4-state Potts model on the checkerboard lattice, with J₁, J₂, J₂′ and J₄

The infinite checkerboard lattice consists of the integer points (x, y) with x + y odd, with metric R² = x² + y². Only symmetries that also keep the grid of points with x and y both even count. Each site has one of 4 colours s, and H = Σ J δ(sᵢ, sⱼ), counting each pair once, with couplings labelled by symmetry class.

class | R² | example | pairs per site
1 | 2 | (1,0) to (0,1) | 2
2 | 4 | (−1,0) to (1,0) | 1
2′ | 4 | (0,1) to (2,1) | 1
4 | 10 | (3,0) to (0,1) | 4

Bound the ground-state energy per site, E₀, for (J₁, J₂, J₂′, J₄) = (−3, −1, −1, 1), (3, 1, −1, −1), (6, −1, −2, −1), (12, −7, 8, −12), (−5, 2, 1, 4) and (3, −1, 2, −1).

With spatial averages P = ⟨δ(sᵢ, sⱼ)⟩, the energy per site is E = 2J₁P₁ + J₂P₂ + J₂′P₂′ + 4J₄P₄. An inequality that holds in every state of a small cluster can be averaged over all the cluster's symmetry images. That makes it a linear constraint on these moments in any configuration, periodic or not. Below, a, b, c, … are the values on a cluster's sites, in order, and brackets give the classes of their pairs. Each step adds a constraint that the last optimum violates, and minimizes E again. The steps were picked from a wider search, with the final certificate known.

For (−3, −1, −1, 1), E = −6P₁ − P₂ − P₂′ + 4P₄. Term by term, E ≥ −8 at the moments (P₁, P₂, P₂′, P₄) = (1, 1, 1, 0).
On the triangle a (1,0), b (3,0), c (0,1) [ac in class 1; ab in 2; bc in 4], weights −1, 1, 1 give ⟨Σ N²⟩ = 3 − 2P₁ − 2P₂ + 2P₄ ≥ 1, or L₁ = 1 − P₁ − P₂ + P₄ ≥ 0. Here N is the total weight of the sites of one colour, and 4 integers with a given sum have the least Σ N² when as equal as possible. It was −1 at the last optimum; now linear programming gives E ≥ −7 at (1, 0, 1, 0).
On the right triangle a (−1,0), b (1,0), c (0,1) [ac, bc in 1; ab in 2], weights 1, 1, −1 give ⟨Σ N²⟩ = 3 − 4P₁ + 2P₂ ≥ 1, or L₂ = 1 − 2P₁ + P₂ ≥ 0. It was −1; now E ≥ −16/3 at (2/3, 1/3, 1, 0).
On (1,0), (−2,1), (0,1) [ac in 1; bc in 2′; ab in 4], weights 1, 1, −1 give ⟨Σ N²⟩ = 3 − 2P₁ − 2P₂′ + 2P₄ ≥ 1, or L₃ = 1 − P₁ − P₂′ + P₄ ≥ 0. It was −2/3; now E ≥ −14/3 at (2/3, 1/3, 1/3, 0).
On a (0,−1), b (1,0), c (3,0), d (0,1) [ab, bd in 1; ad, bc in 2; ac, cd in 4], weights 1, −1, 1, 1 give ⟨Σ N²⟩ = 4 − 4P₁ + 4P₄ ≥ 1+1, or L₄ = 1 − 2P₁ + 2P₄ ≥ 0. It was −1/3; now E ≥ −9/2 at (3/4, 1/2, 1/2, 1/4).
The certificate is E + 9/2 = 2L₁ + L₂ + L₃ + (1/2)L₄, in which no term is negative. From above, a search of periodic cells suggests colour 1 where x − y ≡ 1, 3 mod 8; otherwise colour 2 (8-site cell). Per cell 12 of 16, 4 of 8, 4 of 8 and 8 of 32 pairs are alike, which matches the optimum, so E₀ = −9/2.
Relative to the ordering energy (a uniformly random configuration’s energy minus this one’s), −1 + 9/2 = 7/2, the gap went 100%, 71%, 24%, 4.8%, 0, and dropping one constraint reopens it to 29% (L₁), 14% (L₂), 14% (L₃) or 4.8% (L₄). For general couplings the multipliers are −J₁ − J₂ − 2J₄ on L₁, −J₁ − 2J₄ on L₂, −J₂′ on L₃ and (J₁ + J₂ + J₂′ + 6J₄)/2 on L₄. Varying J₂′ alone, the proof holds for −2 ≤ J₂′ ≤ 0. Below −2 the structure is beaten by colour 1 everywhere, with moments (1, 1, 1, 1).

For (3, 1, −1, −1), E = 6P₁ + P₂ − P₂′ − 4P₄. With L₁ to L₄, E ≥ −5 at (0, 0, 1, 1).
On the sites of L₃, weights 1, −1, 1 give ⟨Σ N²⟩ = 3 + 2P₁ − 2P₂′ − 2P₄ ≥ 1, or L₅ = 1 + P₁ − P₂′ − P₄ ≥ 0. It was −1; now E ≥ −4 at (0, 0, 0, 1).
On (1,0), (−2,1), (1,2) [ac in 2′; ab, bc in 4], weights 1, −1, 1 give ⟨Σ N²⟩ = 3 + 2P₂′ − 4P₄ ≥ 1, or L₆ = 1 + P₂′ − 2P₄ ≥ 0. It was −1; now E ≥ −3 at (0, 0, 1/3, 2/3).
On (0,−1), (3,0), (0,1) [ac in 2; ab, bc in 4], weights 1, −1, 1 give ⟨Σ N²⟩ = 3 + 2P₂ − 4P₄ ≥ 1, or L₇ = 1 + P₂ − 2P₄ ≥ 0. It was −1/3; now E ≥ −8/3 at (0, 1/3, 1/3, 2/3).
On the sites of L₄, weights 1, 1, −1, 1 give ⟨Σ N²⟩ = 4 + 4P₁ − 4P₄ ≥ 1+1, or L₈ = 1 + 2P₁ − 2P₄ ≥ 0. It was −1/3; now E ≥ −5/2 at (0, 0, 1/2, 1/2).
The certificate is E + 5/2 = L₅ + L₇ + (1/2)L₈ + 4P₁. Take colour 1 at (1,−2), (0,1), (2,1), (1,4); colour 2 at (1,0), (−2,1), (1,2), (0,5); colour 3 at (0,−1), (3,0), (−1,2), (2,3); otherwise colour 4, with periods (4,4), (4,−4) (16-site 2√2×2√2 cell). Per cell 0 of 32, 0 of 16, 8 of 16 and 32 of 64 pairs are alike, which matches the optimum, so E₀ = −5/2.
Relative to the ordering energy, 1/2 + 5/2 = 3, the gap went 83%, 50%, 17%, 5.6%, 0, and dropping one constraint reopens it to 17% (L₅) or 5.6% (L₈). Dropping just L₇ costs nothing. As P₂ = L₇ − L₈ + 2P₁, and P₂ ≥ 0 always, any configuration within ε of E₀ has 0 ≤ P₂ ≤ ε.

For (6, −1, −2, −1), E = 12P₁ − P₂ − 2P₂′ − 4P₄. With L₁ to L₈, E ≥ −4 at (0, 1, 1/2, 1/2).
On the sites of L₁, weights 1, −1, 1 give ⟨Σ N²⟩ = 3 + 2P₁ − 2P₂ − 2P₄ ≥ 1, or L₉ = 1 + P₁ − P₂ − P₄ ≥ 0. It was −1/2; now E ≥ −7/2 at (0, 1/2, 1/2, 1/2).
The certificate is E + 7/2 = 2L₅ + (1/2)L₈ + L₉ + 8P₁. Take colour 1 where y ≡ 0 mod 3; colour 2 for 1; otherwise colour 3 (6-site cell). Per cell 0 of 12, 3 of 6, 3 of 6 and 12 of 24 pairs are alike, which matches the optimum, so E₀ = −7/2.
Relative to the ordering energy, 5/4 + 7/2 = 19/4, the gap went 11%, 0, and dropping one constraint reopens it to 21% (L₅), 3.5% (L₈) or 11% (L₉). The simpler choice of colour 1 where x ≡ 1 mod 2; otherwise colour 2 (2-site cell) has moments (0, 1, 1, 0), so the certificate's nonzero term is L₈ = 1, and it lies (1/2)·1 = 1/2 above the lower bound.

For (12, −7, 8, −12), E = 24P₁ − 7P₂ + 8P₂′ − 48P₄. With L₁ to L₉, E ≥ −59/2 at (1/4, 1/2, 1/2, 3/4).
The certificate is E + 59/2 = 4L₅ + 12L₆ + (13/2)L₈ + 7L₉. Take colour 1 where 3x + y ≡ 1, 3 mod 8; otherwise colour 2 (8-site cell). Per cell 4 of 16, 4 of 8, 4 of 8 and 24 of 32 pairs are alike, which matches the optimum, so E₀ = −59/2.
Relative to the ordering energy, −23/4 + 59/2 = 95/4, dropping one constraint reopens the gap to 17% (L₆), 9.1% (L₈) or 15% (L₉). Dropping just L₅ costs nothing. For general couplings the multipliers are −J₁ − J₂′ − 2J₄ on L₅, −J₁ − 2J₄ on L₆, (3J₁ + J₂ + J₂′ + 2J₄)/2 on L₈ and −J₂ on L₉. Varying J₂′ alone, the proof holds for −5 ≤ J₂′ ≤ 12. Below −5 the structure is beaten by colour 1 everywhere, with moments (1, 1, 1, 1). Above 12 it is beaten by colour 1 at (1,−2), (0,1), (3,2), (0,3); colour 2 at (2,−1), (−1,0), (2,1), (1,4); colour 3 at (1,0), (3,0), (−2,1), (2,3); otherwise colour 4, with periods (4,4), (4,−4) (16-site 2√2×2√2 cell), with moments (0, 1/2, 0, 1/2).

For (−5, 2, 1, 4), E = −10P₁ + 2P₂ + P₂′ + 16P₄. With L₁ to L₉, E ≥ −5 at (1/2, 0, 0, 0).
The certificate is E + 5 = 2L₂ + 3L₄ + P₂′ + 10P₄. Take colour 1 where x − y ≡ 0 mod 3; colour 2 for 1; otherwise colour 3 (6-site cell). Per cell 6 of 12, 0 of 6, 0 of 6 and 0 of 24 pairs are alike, which matches the optimum, so E₀ = −5.
Relative to the ordering energy, 9/4 + 5 = 29/4, dropping one constraint reopens the gap to 14% (L₄). Dropping just L₂ costs nothing. As P₂ = L₂ − L₄ + 2P₄, and P₂ ≥ 0 always, any configuration within ε of E₀ has 0 ≤ P₂ ≤ (1/2)ε.

For (3, −1, 2, −1), E = 6P₁ − P₂ + 2P₂′ − 4P₄. With L₁ to L₉, E ≥ −5/2 at (0, 1/2, 0, 1/2).
The certificate is E + 5/2 = (3/2)L₆ + L₉ + 5P₁ + (1/2)P₂′. Take colour 1 at (1,−2), (0,1), (3,2), (0,3); colour 2 at (2,−1), (−1,0), (2,1), (1,4); colour 3 at (1,0), (3,0), (−2,1), (2,3); otherwise colour 4, with periods (4,4), (4,−4) (16-site 2√2×2√2 cell). Per cell 0 of 32, 8 of 16, 0 of 16 and 32 of 64 pairs are alike, which matches the optimum, so E₀ = −5/2.
Relative to the ordering energy, 3/4 + 5/2 = 13/4, dropping one constraint reopens the gap to 15% (L₉). Dropping just L₆ costs nothing. The simpler choice of colour 1 where 3x + y ≡ 1 mod 8; colour 2 for 5; colour 3 for 7; otherwise colour 4 (8-site cell) has moments (0, 0, 0, 1/2), so the certificate's nonzero term is L₉ = 1/2, and it lies 1/2 above the lower bound.

The searches whose results were kept took 0.2 s.